Is there a gap in a four-state chain with the move 01 ↔ 23 ↔ 32?

Each site of an infinite chain has the states |0⟩, |1⟩, |2⟩, |3⟩, and H = Σhᵢ, where hᵢ acts on 2 consecutive sites as P₁, the projector on
P₁: 3|01⟩ − 2|23⟩ + |32⟩
Bound Δ, the infimum of the positive spectrum over all finite defects and domain walls between zero-energy states.

All bounds are rounded outwards (lower ones down, upper ones up). The percentage after “at least” comes from the printed bounds, and is rounded down.

The moves conserve the counts N(1) + N(2) and N(1) + N(3). Up to period 3, the repeating patterns on which no term acts are 0, 1, 2, 3, 02, 03, 12, 13, 002, 003, 021, 022, 031, 033, 112, 113, 122 and 133.

Upper bounds. H maps a finite defect in such patterns only to other shapes and positions of it, and any positive level among these is at least Δ (z is the Bloch phase per step, tried at ±1). A search of hundreds of defects for low levels gave these examples:
- …000 111…, …000 23 111… and …000 32 111… form a closed class, which stays in place. On it 14H = [[9,−6,3], [−6,4,−2], [3,−2,1]]. Here there are 2 zero modes, and the next level is 1.
- …222 3 222… and …222 01 222… form a closed class, which travels in steps of 1. On it 14H = [[5−2z−2z⁻¹,−6+3z⁻¹], [−6+3z,9]]. At z = 1 there is 1 zero mode, and the next level is 5/7.

On 3 sites, h₁+h₂ splits the strings on which it acts into connected classes:
001 023 032 (and 3 more with this spectrum): [[9,−6,3], [−6,4,−2], [3,−2,1]]/14, eigenvalues 0 (×2), 1
012 201 223 232 322 (and 1 more with this spectrum): [[9,0,0,−6,3], [0,9,−6,3,0], [0,−6,4,−2,0], [−6,3,−2,5,−2], [3,0,0,−2,1]]/14, eigenvalues 0 (×3), 6/7, 8/7

Lower bounds. Let εₘ be the least nonzero level of m consecutive terms with open ends. Terms more than 1 apart commute, so their products are ≥ 0, and ‖h‖ ≤ 1. Squaring the block and adding its translates, as Knabe did, then gives Δ ≥ (mεₘ − 1)/(m − 1). A semidefinite program also finds a γ for which H² − γH splits into positive m-term pieces and positive distant products, so Δ ≥ γ.
m | largest matrix | εₘ ≥ | in the class of | Knabe | unknowns in the program | γ | seconds
2 | 5 | 6/7 | 012 | 5/7 | 1 | 5/7 | 0.02
3 | 13 | 0.7979 | 0101 | 0.696 | – | not run | <0.01
4 | 25 | 0.7688 | 01012 | 0.691 | – | not run | 0.03
5 | 63 | 0.7525 | 010101 | 0.690 | – | not run | 0.08
6 | 129 | 0.7425 | 0101012 | 0.691 | – | not run | 0.4

A short certificate, checked exactly, is M = {h₁,h₂} + (1/7)h₁ + (1/7)h₂ ≥ 0, with h² = h. The anticommutators have total weight 1 at distance 1, as in H², and farther terms commute and have products ≥ 0. So the translates of M add up to at most H² − (5/7)H, and Δ ≥ 5/7. On each class of connected states on which a term acts, M is
001 023 032 (and 3 more with this spectrum): [[9,−6,3], [−6,4,−2], [3,−2,1]]/98, eigenvalues 0 (×2), 1/7
012 201 223 232 322 (and 1 more with this spectrum): [[9,−9,6,−9,3], [−9,9,−6,9,−3], [6,−6,4,−6,2], [−9,9,−6,9,−3], [3,−3,2,−3,1]]/98, eigenvalues 0 (×4), 16/49

The certificate meets the last defect's level, so Δ = 5/7 exactly. The level ε₆ exceeds Δ by at least 3.9%.